Error bounds on the Be–O spin correlation in beryllium oxide

Beryllium oxide, BeO, has a bond of 1.33 Å, with z pointing from Be to O. Ĥ is the Coulomb Hamiltonian of 8 electrons (4 more are frozen) in 8 orbitals: 3σ² 4σ² 1π⁴ of Hartree–Fock (RHF) in cc-pVTZ, and the 4 virtual combinations closest to the ANO-RCC-MB space. Its rounded integrals define a finite-basis problem, not the continuum one. Energies are in mEh, with totals counted from E(RHF) = −89.443 Eh. The Fock levels are 3σ −1150 (80% on O), 4σ −459 (95% on O), 1π −386 (80% on O), 5σ −38 (98% on Be), 2π 210 (80% on Be) and 6σ 514 (77% on Be). Percentages are uncertified weights of orbitals on atoms and, below, of vectors in excitations i → a of the RHF determinant (only the largest are listed).

ψ is the lowest of 492 ¹A₁ states (in C₂v), and A is the Be–O spin correlation, the scalar product of the valence spins on the two atoms. Operators are projected on these states. Atomic orbitals are the valence ANO-RCC-MB functions, projected on the active orbitals and Löwdin-orthogonalized. Enclose ⟨A⟩ in ψ from the means E, a and standard deviations σ, Δ of Ĥ, A in trial states φ: configuration interaction truncated by excitation rank. A sharp floor under the second level may be used. Bounds are rounded outwards. Widths are taken from the printed bounds; other table entries, intermediate steps and diagnostics use unrounded values.

As an exception, ratios quoted in the text come from the printed numbers. Bounds on sin θ are rounded up, and the worst-case cos θ down.

On the ¹A₁ states, verified factorizations give A₋ = −6 ≤ A ≤ A₊ = 0. The determinant's Δ² = 0.811² is 30% 1π² → 2π², 22% 3σ 1π → 2π 6σ and 20% 1π → 2π, and its σ² = 325² is 44% 1π² → 2π², 25% 3σ 1π → 2π 6σ and 7.8% 4σ 1π → 2π 6σ. The second ¹A₁ level (81% 4σ → 5σ), rounded down, is β = 13. A verified Cholesky factorization of Ĥ − β plus a rank-one term proves that only ψ lies below it (this step needs the whole matrix, and is not timed below).

Write ψ = φ cos θ + χ sin θ, with χ ⊥ φ. Any admixture of levels above β adds to the spread of φ's energy, so (Temple, Eckart) tan θ ≤ σ/(β − E), which for CISDT is 71.33/(13 + 82.4): at worst, sin θ = 0.599 and cos θ = 0.8007. If B ⪰ 0 has mean b in φ, Cauchy–Schwarz gives ⟨B⟩ ≥ ⟨ψ|B|φ⟩²/b ≥ (b cos θ − Δ sin θ)²/b for a positive bracket (Weinhold). Here a = −1.023 and Δ = 0.8406. For B = A + 6 the bracket is 4.977×0.8007 − 0.8406×0.599 = 3.482, so ⟨A⟩ ≥ −6 + 3.482²/4.977 ≈ −3.57. For B = 0 − A the bracket is 1.023×0.8007 − 0.8406×0.599 = 0.316, so ⟨A⟩ ≤ 0 − 0.316²/1.023 ≈ −0.09.

The same steps for each trial state, with the milliseconds taken to find it, give:
φ | dimension | ms | E | σ | a | Δ | sin θ ≤ | lower | upper
RHF | 1 | <0.1 | 0.0 | 325 | −0.769 | 0.811 | 1.000 | A₋ | A₊
CISD | 51 | 0.6 | −75.8 | 153 | −1.042 | 0.891 | 0.865 | −5.41 | A₊
CISDT | 159 | 2 | −82.4 | 71.3 | −1.023 | 0.841 | 0.599 | −3.57 | −0.09
CISDTQ | 333 | 9 | −84.0 | 50.7 | −1.041 | 0.857 | 0.464 | −2.78 | −0.26
CISDTQ5 | 441 | 17 | −84.7 | 10.8 | −1.045 | 0.856 | 0.110 | −1.29 | −0.85
CISDTQ56 | 485 | 21 | −84.7 | 1.32 | −1.045 | 0.856 | 0.0136 | −1.069 | −1.021

The RHF value, −0.7695, is first excluded by CISDTQ5, and CISDTQ56 proves that correlation in this space lowers ⟨A⟩ by 0.251 to 0.300. ⟨A⟩ is negative, as CISDT is the first to prove. The width at CISDTQ56 is 17% of 0.276, the distance from RHF's −0.769 to the uncertified true −1.045.

Diagonalization (uncertified) gives E₀ = −84.74 and ⟨A⟩ = −1.0445, and locates the slack. For some of the trial states, the table compares the bound on sin θ that an exact E₀ would allow with the true value, and then shows what the error χ is made of and how much it changes ⟨A⟩:
φ | E − E₀ | Eckart's √((E − E₀)/(β − E₀)) | true sin θ | χ | unsigned cosine of χ and (A − a)φ | linear term, sin 2θ ⟨χ, Aφ⟩ | ⟨A⟩ − a
CISDT | 2.3 | 0.16 | 0.041 | 57% quadruples | 0.30 | −0.021 | −0.021
CISDTQ | 0.76 | 0.088 | 0.018 | 74% 5-fold excitations | 0.11 | −0.0034 | −0.0035
CISDTQ5 | 0.024 | 0.016 | 0.0026 | 83% 6-fold excitations | 0.0019 | 8.1×10⁻⁶ | 7.0×10⁻⁶
CISDTQ56 | 0.00026 | 0.0017 | 0.00021 | 90% 7-fold excitations | 0.018 | −6.3×10⁻⁶ | −6.3×10⁻⁶

At CISDTQ, the bound on sin θ is 26 times the truth: it allows for an error only 97.7 above E₀, while the root-mean-square excitation is 2750. For CISDTQ, (A − a)φ is 71% doubles and χ mainly 5-fold excitations, and taking the two as parallel overstates the linear term 9.1-fold.

With CISDTQ56's sin θ ≤ 0.0136, other observables are bounded too:
observable | range | RHF | a | Δ | lower | upper
dipole moment μ_z, Σqz over all charges q, about the centre of nuclear charge (in D) | [−13.6, 41.7] | −7.27 | −5.74 | 4.48 | −5.87 | −5.60
valence population of O, the number of electrons in its atomic orbitals | [0, 8] | 6.703 | 6.531 | 0.791 | 6.508 | 6.553

Varying Be–O, with new orbitals, CISDTQ56 gives:
Be–O | β − E | σ | sin θ ≤ | range | a | Δ | lower | upper
1.20 Å | 101 | 1.00 | 0.00990 | [−6, 0] | −1.001 | 0.848 | −1.019 | −0.984
1.33 Å | 98 | 1.32 | 0.0136 | [−6, 0] | −1.045 | 0.856 | −1.069 | −1.021
1.60 Å | 92 | 2.17 | 0.0237 | [−6, 0] | −1.109 | 0.851 | −1.153 | −1.068
1.80 Å | 94 | 1.64 | 0.0175 | [−6, 0] | −1.128 | 0.847 | −1.159 | −1.098
2.10 Å | 89 | 0.928 | 0.0105 | [−6, 0] | −1.101 | 0.863 | −1.120 | −1.082